Exactly solvable pieces for the spin-1/2 Heisenberg model on a five-coordinated trigonal net, J = (1, 2/3, 1/2)

Spins 1/2 sit on an infinite five-coordinated trigonal net. Its 3D cell has six sites (A1 to A6), and A3(0,0,−1) is A3 shifted by (0,0,−1) cells. Each cell's 15 bonds form three symmetry classes:
class 1, J₁ = 1: A1–A5, A2–A3, A4–A6 (making dimers)
class 2, J₂ = 2/3: A1–A3(0,0,−1), A1–A6, A2–A4(0,−1,−1), A2–A5(−1,−1,1), A3–A6(0,0,−1), A4–A5(−1,0,0) (making chains)
class 3, J₃ = 1/2: A1–A2, A1–A2(1,1,0), A3–A4, A3–A4(0,−1,0), A5–A6(0,0,−1), A5–A6(1,0,−1) (making chains)
H = Σ J Sᵢ·Sⱼ counts each bond once, with ħ = 1. Bound the ground-state energy per site, e.

Decimal bounds are rounded outwards (lower ones down, upper ones up). Gaps and percentages come from the printed numbers.

Let cₖ be the mean of ⟨S·S⟩ over class k. The classes have 1/2, 1 and 1 bonds per site, so e = (1/2)c₁ + (2/3)c₂ + (1/2)c₃. An operator inequality on a small piece, averaged over its symmetry copies, constrains c₁, c₂ and c₃ in any state. Minimizing e under such constraints gives a lower bound. A piece's sites are numbered as listed, and a sum of spins shares its letter with its quantum number.

Single bonds allow −3/4 ≤ c₁, c₂, c₃ ≤ 1/4, so e ≥ −5/4, with the optimum c = (−3/4, −3/4, −3/4).

Stars.
(a) On the three-arm star {A1, A2, A5, A2(1,1,0)}, K = S₂+S₃+S₄ and T = S₁+K give S₁·K = (1/2)T(T+1) − (1/2)K(K+1) − 3/8, with minimum −5/4 at (K, T) = (3/2, 1) (next −3/4 at (1/2, 0), then 1/4 at (1/2, 1)). Its bonds 1–3 (class 1) and 1–2, 1–4 (class 3) give c₁ + 2c₃ ≥ −5/4, which the last optimum's −9/4 violates.
(b) The three-arm star {A1, A5, A6, A3(0,0,−1)} has the levels of (a). Its bonds 1–2 (class 1) and 1–3, 1–4 (class 2) give c₁ + 2c₂ ≥ −5/4, which the last optimum's −9/4 violates.
(c) On the four-arm star {A1, A2, A5, A6, A3(0,0,−1)}, K = S₂+S₃+S₄+S₅ and T = S₁+K give S₁·K = (1/2)T(T+1) − (1/2)K(K+1) − 3/8, with minimum −3/2 at (K, T) = (2, 3/2) (next −1 at (1, 1/2), then 0 at (0, 1/2)). Its bonds 1–3 (class 1), 1–4, 1–5 (class 2) and 1–2 (class 3) give c₁ + 2c₂ + c₃ ≥ −3/2, which the last optimum's −3 violates.
By (a), (b) and (c), e = (1/6)(c₁ + 2c₃) + (1/6)(c₁ + 2c₂) + (1/6)(c₁ + 2c₂ + c₃) ≥ −5/24 − 5/24 − 1/4 = −2/3, now at c = (−3/4, −1/4, −1/4).

Complete multipartite pieces.
(d) On the square {A1, A5(0,0,1), A6, A2(1,1,0)} (opposite corners first), K = S₁+S₂, L = S₃+S₄ and T = K+L give K·L = (1/2)T(T+1) − (1/2)L(L+1) − (1/2)K(K+1), with minimum −2 at (K, L, T) = (1, 1, 0) (next −1 at (1, 1, 1)). Its bonds 1–3, 2–4 (class 2) and 1–4, 2–3 (class 3) give 2c₂ + 2c₃ ≥ −2, which the last optimum's −1 satisfies.
They gain nothing, as c = (−3/4, −1/4, −1/4) still satisfies the one inequality kept for these pieces.

Trial states give upper bounds.
Point the spins in a plane, with A1 at 0°, A2 at 135°, A3 at 275°, A4 at 55°, A5 at 220°, A6 at 195°, and turn them by 0°, 0° and 110° per cell along the three axes. Then c₁ = (1/4)cos 140°, c₂ = (1/6)cos 165° + (1/12)cos 170° and c₃ = (1/6)cos 135° + (1/12)cos 140°, so e ≤ −0.3486.
Or isolate the bonds {A1, A5}, {A2, A3} and {A4, A6}, repeated in every cell. Rotation-averaged ground states make all other bonds vanish. So e ≤ (−3 × 3/4)/6 = −3/8 = −0.375.

Each row keeps the pieces above it, except in the last column. Gaps run from the exact fractions above to the −3/8 of the product of pieces, relative to its magnitude.
pieces added | inequalities kept for these pieces (the strongest for each left side) | e ≥ | gap | e ≥ from these and single bonds
single bonds | 6 | −1.2500 | 233% | −1.2500
stars | 13 | −0.6667 | 78% | −0.6667
complete multipartite pieces | 1 | −0.6667 | 78% | −1.0000
The last column also rests on:
  for complete multipartite pieces, e = (1/2)c₁ + (1/6)c₂ + (1/4)(2c₂ + 2c₃) ≥ −3/8 − 1/8 − 1/2 = −1
Of the inequalities kept in all rows together, ten aren't printed above, as no bound in the table needs them.

So −0.6667 ≤ e ≤ −0.3750. The product of pieces, with c = (−3/4, 0, 0), leaves slack 1/2 in (a), 1/2 in (b) and 3/4 in (c). Multiplied by 1/6, 1/6 and 1/6, that is 29%, 29% and 43% of the gap of 7/24 (101% in all, owing to rounding). With e ≤ −3/8, the inequalities above force c₂ ≤ 0.188.

Varying J₃ alone also uses:
  c₂ + 2c₃ ≥ −5/4, from equal weights on the three-arm star {A1, A2, A6, A2(1,1,0)}
  c₁ + 2c₂ + 2c₃ ≥ −7/4, from equal weights on the five-arm star {A1, A2, A5, A6, A3(0,0,−1), A2(1,1,0)}
The bound is then a broken line:
J₃ | optimal c | e ≥
0 to 1 | (−3/4, −1/4, −1/4) | −13/24 − (1/4)J₃
1 to 2 | (−1/4, −1/4, −1/2) | −7/24 − (1/2)J₃